The total spin of the ground state of a Heisenberg magnet on a graph of eight sites and 14 bonds

Site i has spin sᵢ and spin vector Sᵢ (ħ = 1). How large can the total spin of a ground state be, and how much does a larger spin cost?
  (a) H = S₁·S₂ + S₁·S₃ + S₁·S₄ + S₂·S₅ + S₂·S₆ + S₃·S₅ + S₃·S₇ + S₄·S₆ + S₄·S₇ + S₄·S₈ + S₅·S₈ + S₆·S₇ + S₆·S₈ + S₇·S₈, with all spins 1/2
  (b) H = 2S₁·S₂ + 2S₁·S₃ + S₁·S₄ + 2S₂·S₅ + S₂·S₆ + 2S₃·S₅ + S₃·S₇ + 2S₄·S₆ + 2S₄·S₇ + S₄·S₈ + S₅·S₈ + S₆·S₇ + 2S₆·S₈ + 2S₇·S₈, with all spins 1/2

(a) First take 3a + 3b + 3c + 2d, where a = (1,2)(3,5)(4,7)(6,8), b = (1,3)(2,6)(4,7)(5,8), c = (1,4)(2,5)(3,7)(6,8), d = (1,4)(2,6)(3,7)(5,8) are products of singlets (↑↓ − ↓↑)/√2. Between two of them, Sᵢ·Sⱼ is −3/4 or 3/4 times the overlap if their bonds link i to j in an odd or even number of steps, and otherwise 0. So
  ⟨a|H|a⟩ = (3/4)(−1 − 1 − 1 − 1) = −3
  ⟨a|b⟩ = 1/4, ⟨a|H|b⟩ = (3/16)(−1 − 1 − 1 − 1 − 1 − 1 − 1 − 1) = −3/2
  ⟨a|c⟩ = 1/4, ⟨a|H|c⟩ = (3/16)(−1 − 1 − 1 − 1 − 1 − 1 − 1 − 1) = −3/2
  ⟨a|d⟩ = 1/8, ⟨a|H|d⟩ = (3/32)(−1 − 1 − 1 − 1 − 1 − 1 − 1 − 1 − 1 + 1 − 1 + 1 − 1 − 1) = −15/16
  ⟨b|H|b⟩ = (3/4)(−1 − 1 − 1 − 1) = −3
  ⟨b|c⟩ = 1/4, ⟨b|H|c⟩ = (3/16)(−1 − 1 − 1 − 1 − 1 − 1 − 1 − 1) = −3/2
  ⟨b|d⟩ = 1/2, ⟨b|H|d⟩ = (3/8)(−1 − 1 − 1 − 1 − 1 − 1) = −9/4
  ⟨c|H|c⟩ = (3/4)(−1 − 1 − 1 − 1) = −3
  ⟨c|d⟩ = 1/2, ⟨c|H|d⟩ = (3/8)(−1 − 1 − 1 − 1 − 1 − 1) = −9/4
  ⟨d|H|d⟩ = (3/4)(−1 − 1 − 1 − 1) = −3
and ⟨H⟩ = [9·(−3) + 18·(−3/2) + 18·(−3/2) + 12·(−15/16) + 9·(−3) + 18·(−3/2) + 12·(−9/4) + 9·(−3) + 12·(−9/4) + 4·(−3)]/[9 + 18·(1/4) + 18·(1/4) + 12·(1/8) + 9 + 18·(1/4) + 12·(1/2) + 9 + 12·(1/2) + 4] = −33/8 = −4.125.

Over all pairs of a group with total spin S, Σ Sᵢ·Sⱼ = [S(S+1) − Σ sᵢ(sᵢ+1)]/2. Two groups of sites whose spins add up to p and q have, at total spin S, a scalar product of at least [S(S+1) − p(p+1) − q(q+1)]/2. When a block's field μ equals one of its allowed values of S, S(S+1)/2 − μS is least there. A multiplet of spin 2 or more has a member with Σᵢ Sᵢᶻ ≥ 2. On it, write H as the sum of the left sides in
  S₁·S₄ − (S₁ + S₄)ᶻ ≥ (2 − 2·(3/4))/2 − 1 = −3/4
  S₂·S₆ − (S₂ + S₆)ᶻ ≥ −3/4
  S₃·S₇ − (S₃ + S₇)ᶻ ≥ −3/4
  S₅·S₈ − (S₅ + S₈)ᶻ ≥ −3/4
  (S₁ + S₅)·(S₂ + S₃) − (S₁ + S₂ + S₃ + S₅)ᶻ ≥ (2 − 2·2)/2 − 1 = −2
  S₄·S₆ + S₄·S₇ + S₄·S₈ + S₆·S₇ + S₆·S₈ + S₇·S₈ − (S₄ + S₆ + S₇ + S₈)ᶻ ≥ (2 − 4·(3/4))/2 − 1 = −3/2
  2Σᵢ Sᵢᶻ ≥ 4
The shared terms add up: −1 − 1 + 2 = 0 for S₁ᶻ, S₄ᶻ, S₂ᶻ, S₆ᶻ, S₃ᶻ, S₇ᶻ, S₅ᶻ, S₈ᶻ. So its energy is at least −5/2 = −2.5.

Every ground state therefore has spin at most 1, and reaching spin 2 costs at least −5/2 + 33/8 = 13/8 = 1.625. Numerically (uncertified) the two energies are −4.409 and −1.972, so that is 67% of the true cost.

(b) First take the state with
  S₁ + S₅ (spin 1) and S₂ + S₃ (spin 1) coupled to spin 0, with scalar product −2
  S₆ + S₇ (spin 1) and S₄ + S₈ (spin 1) coupled to spin 0, with scalar product −2
In a group of sites at its largest spin p, Sᵢ acts as sᵢ/p times the group's spin, and an inner bond gives sᵢsⱼ. A bond between separate factors of the state gives ⟨Sᵢᶻ⟩⟨Sⱼᶻ⟩. This gives ⟨H⟩ = 2·(−1/2) + 2·(−1/2) + 2·(−1/2) + 2·(−1/2) + 2·(−1/2) + 2·(−1/2) + 1/4 + 1/4 + 2·(−1/2) + 2·(−1/2) = −15/2 = −7.5.

A multiplet of spin 1 or more has a member with Σᵢ Sᵢᶻ ≥ 1. On it, write H as the sum of the left sides in
  (3/2)[(S₁ + S₅)·(S₂ + S₃) − (S₁ + S₂ + S₃ + S₅)ᶻ] ≥ (3/2)[(2 − 2·2)/2 − 1] = −3
  (1/2)[(S₁ + S₆)·(S₂ + S₄) − (S₁ + S₂ + S₄ + S₆)ᶻ] ≥ (1/2)[(2 − 2·2)/2 − 1] = −1
  (1/2)[(S₁ + S₇)·(S₃ + S₄) − (S₁ + S₃ + S₄ + S₇)ᶻ] ≥ −1
  (1/2)[(S₂ + S₈)·(S₅ + S₆) − (S₂ + S₅ + S₆ + S₈)ᶻ] ≥ −1
  (1/2)[(S₃ + S₈)·(S₅ + S₇) − (S₃ + S₅ + S₇ + S₈)ᶻ] ≥ −1
  (1/2)[(S₄ + S₈)·(S₆ + S₇) − (S₄ + S₆ + S₇ + S₈)ᶻ] ≥ −1
  S₄·S₆ + S₄·S₇ + S₄·S₈ + S₆·S₇ + S₆·S₈ + S₇·S₈ − (S₄ + S₆ + S₇ + S₈)ᶻ ≥ −3/2
  (5/2)Σᵢ Sᵢᶻ ≥ 5/2
Here 3/2 + 1/2 = 2 for S₁·S₂, S₁·S₃, S₂·S₅, S₃·S₅; −3/2 − 1/2 − 1/2 + 5/2 = 0 for S₁ᶻ, S₅ᶻ, S₂ᶻ, S₃ᶻ; 1/2 + 1/2 = 1 for S₁·S₄, S₂·S₆, S₃·S₇, S₅·S₈; 1/2 + 1/2 + 1 = 2 for S₄·S₆, S₄·S₇, S₆·S₈, S₇·S₈; −1/2 − 1/2 − 1/2 − 1 + 5/2 = 0 for S₆ᶻ, S₄ᶻ, S₇ᶻ, S₈ᶻ. So its energy is at least −7.

Every ground state therefore has spin 0, and reaching spin 1 costs at least −7 + 15/2 = 1/2 = 0.5. Numerically the two energies are −7.912 and −6.341, so that is 32% of the true cost.